Conserved strings in an Ising model with transverse fields on some sites on a graph of five sites and seven bonds

Each site has a spin ½ with Pauli matrices X, Y, Z, and a string is a product of these. Find the lowest eigenvalue E₀, and the next, of
  (a) H = Z₁Z₂ + Z₁Z₃ + Z₁Z₄ + Z₂Z₅ + Z₃Z₄ + Z₃Z₅ + Z₄Z₅ − X₂ − 2X₃
  (b) H = −Z₁Z₂ − 2Z₁Z₃ − 2Z₁Z₄ − Z₂Z₅ − Z₃Z₄ − 2Z₃Z₅ − 2Z₄Z₅ − X₅
  (c) H = −4Z₁Z₂ − 2Z₁Z₃ − 2Z₁Z₄ − 4Z₂Z₅ − 4Z₃Z₄ − 2Z₃Z₅ − 2Z₄Z₅ − X₅
  (d) H = 2Z₁Z₂ + 2Z₁Z₃ + 2Z₁Z₄ + 2Z₂Z₅ + 2Z₃Z₄ + 2Z₃Z₅ + 2Z₄Z₅ − 3X₂

Lower bounds are rounded down. Percentages come from the rounded numbers as printed.

(a) A sum Σ aP of mutually anticommuting strings squares to Σ a², so it is at least −√(Σ a²). Splitting the terms into such groups,
  −X₂ + Z₁Z₂ ≥ −√(1 + 1) = −√2
  −2X₃ + Z₁Z₃ ≥ −√(4 + 1) = −√5
  Z₁Z₄ + Z₃Z₄ + Z₂Z₅ + Z₃Z₅ + Z₄Z₅ ≥ −5 (term by term)
and E₀ ≥ −5 − √2 − √5 ≥ −8.6503.

The independent strings q₁ = Z₁Z₄ and q₂ = Z₁Z₅ commute with each other and with every term, so each can be set to ±1. Since Z₂Z₅ = q₂·Z₁Z₂, Z₃Z₄ = q₁·Z₁Z₃, Z₃Z₅ = q₂·Z₁Z₃, Z₁Z₄ = q₁, Z₄Z₅ = q₁q₂,
  H = q₁ + q₁q₂ + (1 + q₂)Z₁Z₂ − X₂ + (1 + q₁ + q₂)Z₁Z₃ − 2X₃.
Here Z₁Z₂ and X₂ anticommute, and Z₁Z₃ and X₃ anticommute, while the two groups commute. In a sector both groups and their product are traceless, so each gives a square root with either sign.

Each row is a sector. Its lowest level is the constant, if any, minus the length of each vector of coefficients.
q₁ q₂ | constant | coefficients of Z₁Z₂, X₂ | coefficients of Z₁Z₃, X₃ | lowest level
+ + | 2 | (2, −1) | (3, −2) | 2 − √5 − √13 ≈ −3.842
+ − | 0 | (0, −1) | (1, −2) | −1 − √5 ≈ −3.236
− + | −2 | (2, −1) | (1, −2) | −2 − 2√5 ≈ −6.472
− − | 0 | (0, −1) | (−1, −2) | −1 − √5 ≈ −3.236

Each choice of the q's and of the roots' signs holds two states. So E₀ = −2 − 2√5 ≈ −6.4721, with two states. The next level is 2 − √5 − √13, and the gap is 4 + √5 − √13 ≈ 2.6305. The first bound was 34% too low.

(b) Grouping the terms,
  −X₅ − 2Z₃Z₅ ≥ −√(1 + 4) = −√5
  −Z₁Z₂ − 2Z₁Z₃ − 2Z₁Z₄ − Z₃Z₄ − Z₂Z₅ − 2Z₄Z₅ ≥ −9 (term by term)
and E₀ ≥ −9 − √5 ≥ −11.2361.

The independent strings q₁ = Z₁Z₂, q₂ = Z₁Z₃ and q₃ = Z₁Z₄ commute with each other and with every term, so each can be set to ±1. Since Z₃Z₅ = q₁q₂·Z₂Z₅, Z₄Z₅ = q₁q₃·Z₂Z₅, Z₁Z₂ = q₁, Z₁Z₃ = q₂, Z₁Z₄ = q₃, Z₃Z₄ = q₂q₃,
  H = −q₁ − 2q₂ − 2q₃ − q₂q₃ + (−1 − 2q₁q₂ − 2q₁q₃)Z₂Z₅ − X₅.
Here Z₂Z₅ and X₅ anticommute. In a sector their sum is traceless, and gives a square root with either sign.

q₁ q₂ q₃ | constant | coefficients of Z₂Z₅, X₅ | lowest level
+ + + | −6 | (−5, −1) | −6 − √26 ≈ −11.099
+ + − | 0 | (−1, −1) | −√2 ≈ −1.414
+ − + | 0 | (−1, −1) | −√2 ≈ −1.414
+ − − | 2 | (3, −1) | 2 − √10 ≈ −1.162
− + + | −4 | (3, −1) | −4 − √10 ≈ −7.162
− + − | 2 | (−1, −1) | 2 − √2 ≈ 0.586
− − + | 2 | (−1, −1) | 2 − √2 ≈ 0.586
− − − | 4 | (−5, −1) | 4 − √26 ≈ −1.099

Each choice of the q's and of the roots' signs holds two states. So E₀ = −6 − √26 ≈ −11.0990, with two states. The next level is −4 − √10, and the gap is 2 − √10 + √26 ≈ 3.9367. The first bound was 1.2% too low.

(c) Grouping the terms,
  −X₅ − 4Z₂Z₅ ≥ −√(1 + 16) = −√17
  −4Z₁Z₂ − 2Z₁Z₃ − 2Z₁Z₄ − 4Z₃Z₄ − 2Z₃Z₅ − 2Z₄Z₅ ≥ −16 (term by term)
and E₀ ≥ −16 − √17 ≥ −20.1232.

As before,
  H = −4q₁ − 2q₂ − 2q₃ − 4q₂q₃ + (−4 − 2q₁q₂ − 2q₁q₃)Z₂Z₅ − X₅.

q₁ q₂ q₃ | constant | coefficients of Z₂Z₅, X₅ | lowest level
+ + + | −12 | (−8, −1) | −12 − √65 ≈ −20.062
+ + − | 0 | (−4, −1) | −√17 ≈ −4.123
+ − + | 0 | (−4, −1) | −√17 ≈ −4.123
+ − − | −4 | (0, −1) | −5
− + + | −4 | (0, −1) | −5
− + − | 8 | (−4, −1) | 8 − √17 ≈ 3.877
− − + | 8 | (−4, −1) | 8 − √17 ≈ 3.877
− − − | 4 | (−8, −1) | 4 − √65 ≈ −4.062

Each choice of the q's and of the roots' signs holds two states. So E₀ = −12 − √65 ≈ −20.0623, with two states. The next level is −5, and the gap is 7 + √65 ≈ 15.0623. The first bound was 0.30% too low.

(d) Grouping the terms,
  −3X₂ + 2Z₁Z₂ ≥ −√(9 + 4) = −√13
  2Z₁Z₃ + 2Z₁Z₄ + 2Z₃Z₄ + 2Z₂Z₅ + 2Z₃Z₅ + 2Z₄Z₅ ≥ −12 (term by term)
and E₀ ≥ −12 − √13 ≥ −15.6056.

The independent strings q₁ = Z₁Z₃, q₂ = Z₁Z₄ and q₃ = Z₁Z₅ commute with each other and with every term, so each can be set to ±1. Since Z₂Z₅ = q₃·Z₁Z₂, Z₁Z₃ = q₁, Z₁Z₄ = q₂, Z₃Z₄ = q₁q₂, Z₃Z₅ = q₁q₃, Z₄Z₅ = q₂q₃,
  H = 2q₁ + 2q₂ + 2q₁q₂ + 2q₁q₃ + 2q₂q₃ + (2 + 2q₃)Z₁Z₂ − 3X₂.
Here Z₁Z₂ and X₂ anticommute. In a sector their sum is traceless, and gives a square root with either sign.

q₁ q₂ q₃ | constant | coefficients of Z₁Z₂, X₂ | lowest level
+ + + | 10 | (4, −3) | 5
+ + − | 2 | (0, −3) | −1
+ − + | −2 | (4, −3) | −7
+ − − | −2 | (0, −3) | −5
− + + | −2 | (4, −3) | −7
− + − | −2 | (0, −3) | −5
− − + | −6 | (4, −3) | −11
− − − | 2 | (0, −3) | −1

Each choice of the q's and of the roots' signs holds two states. So E₀ = −11, with two states. The next level is −7, and the gap is 4. The first bound was 42% too low.